Energy bounds for the spin-½ Heisenberg chain with copper-mean bonds

An infinite chain has spins Sₙ of length ½ (ħ = 1). A bond of type A adds 0.5 Sₙ·Sₙ₊₁ to H, and one of type B adds Sₙ·Sₙ₊₁. The letters are those of the infinite word that A → ABB, B → A generates. Bound the ground-state energy per site, e.

Bounds are rounded outwards (lower ones down, upper ones up). Gaps come from the printed bounds.

The word begins ABBAAABBABBABBAAABBAAABB. The letter counts transform by [[1, 1], [2, 0]], with leading eigenvalue 2, so A and B have frequencies 1/2 and 1/2. Counting longer words in the substituted ones gives theirs likewise. Share each term equally among the windows of three spins that hold it. H is the sum of the windows' operators, so e is at least the mean of their lowest levels.

bonds | frequency | operator | lowest level
AA | 1/4 | 0.25 S₁·S₂ + 0.25 S₂·S₃ | −0.25
AB | 1/4 | 0.25 S₁·S₂ + 0.5 S₂·S₃ | −(3 + 2√3)/16 ≈ −0.40401
BA | 1/4 | 0.5 S₁·S₂ + 0.25 S₂·S₃ | −(3 + 2√3)/16 ≈ −0.40401
BB | 1/4 | 0.5 S₁·S₂ + 0.5 S₂·S₃ | −0.5

So e ≥ −0.3896.

On four spins equal shares give −0.4085. Shares may depend on the word, if they still add up along the chain. These optimized and rounded ones do better:

bonds | frequency | operator | lowest level
AAA | 1/8 | 0.1 S₁·S₂ + 0.3 S₂·S₃ + 0.1 S₃·S₄ | −(5 + 2√7)/40 ≈ −0.2573
AAB | 1/8 | 0.1 S₁·S₂ + 0.35 S₂·S₃ + 0.2 S₃·S₄ | −(13 + 2√43)/80 ≈ −0.3264
ABB | 1/4 | 0.05 S₁·S₂ + 0.45 S₂·S₃ + 0.35 S₃·S₄ | −(17 + 2√73)/80 ≈ −0.4261
BAA | 1/8 | 0.2 S₁·S₂ + 0.35 S₂·S₃ + 0.1 S₃·S₄ | −(13 + 2√43)/80 ≈ −0.3264
BAB | 1/8 | 0.2 S₁·S₂ + 0.4 S₂·S₃ + 0.2 S₃·S₄ | −0.4
BBA | 1/4 | 0.35 S₁·S₂ + 0.45 S₂·S₃ + 0.05 S₃·S₄ | −(17 + 2√73)/80 ≈ −0.4261

So e ≥ −0.3769.

On five spins equal shares give −0.3712. These optimized and rounded ones do better:

bonds | frequency | operator | lowest level
AAAB | 1/8 | 0 | 0
AABB | 1/8 | 0.25 S₁·S₂ + 0.5 S₂·S₃ + 0.6 S₃·S₄ + 0.35 S₄·S₅ | −0.7955
ABBA | 1/4 | 0.05 S₂·S₃ + 0.05 S₃·S₄ | −0.05
BAAA | 1/8 | 0 | 0
BABB | 1/8 | 0.15 S₁·S₂ + 0.25 S₂·S₃ + 0.45 S₃·S₄ + 0.35 S₄·S₅ | −0.5682
BBAA | 1/8 | 0.35 S₁·S₂ + 0.6 S₂·S₃ + 0.5 S₃·S₄ + 0.25 S₄·S₅ | −0.7955
BBAB | 1/8 | 0.35 S₁·S₂ + 0.45 S₂·S₃ + 0.25 S₃·S₄ + 0.15 S₄·S₅ | −0.5682

So e ≥ −0.3535.

From above, cut the chain into blocks in symmetrized ground states, so that cut bonds average to zero. For example, open blocks have ground energies −0.375 for A, −0.750 for B, −0.808 for AAA, −1.161 for AAB, −1.286 for ABB and −1.526 for BAB. Optimized cuts give e ≤ −0.281 for blocks of up to 2 spins, −0.315 for 4, −0.324 for 6, −0.330 for 8, −0.330 for 10, −0.331 for 12 and −0.333 for 14. With up to six, the main blocks are BBABB (38% of the spins), ABBAA (19%) and AABBA (14%). After 10 substitutions A and B become blocks of 1365 and 683 spins that tile the chain with the frequencies of A and B. On them, matrix-product states of bond dimension 16 have energies of at most −461.95 and −231.15, so the mean energy over the mean length gives e ≤ −0.3384.

In the optimized lower bounds below, each window may pass to the next any operator on their common spins, which can beat the shares printed above. A gap is the distance to −0.3384, as a fraction of |e| ≈ 0.3384.

spins | words | equal shares | gap | optimized | gap | time
3 | 4 | −0.3896 | 15% | −0.3896 | 15% | 0.1 s
4 | 6 | −0.4085 | 21% | −0.37501 | 11% | 0.2 s
5 | 7 | −0.3712 | 9.7% | −0.353 | 4.3% | 0.4 s
6 | 8 | −0.380 | 12% | −0.353 | 4.3% | 0.7 s
7 | 10 | −0.363 | 7.3% | −0.3466 | 2.4% | 1 s
8 | 12 | −0.368 | 8.7% | −0.3463 | 2.3% | 5 s

Hence −0.3463 ≤ e ≤ −0.3384. The lower bound comes from the optimized windows of eight spins in this table, by a separate certificate that is not printed.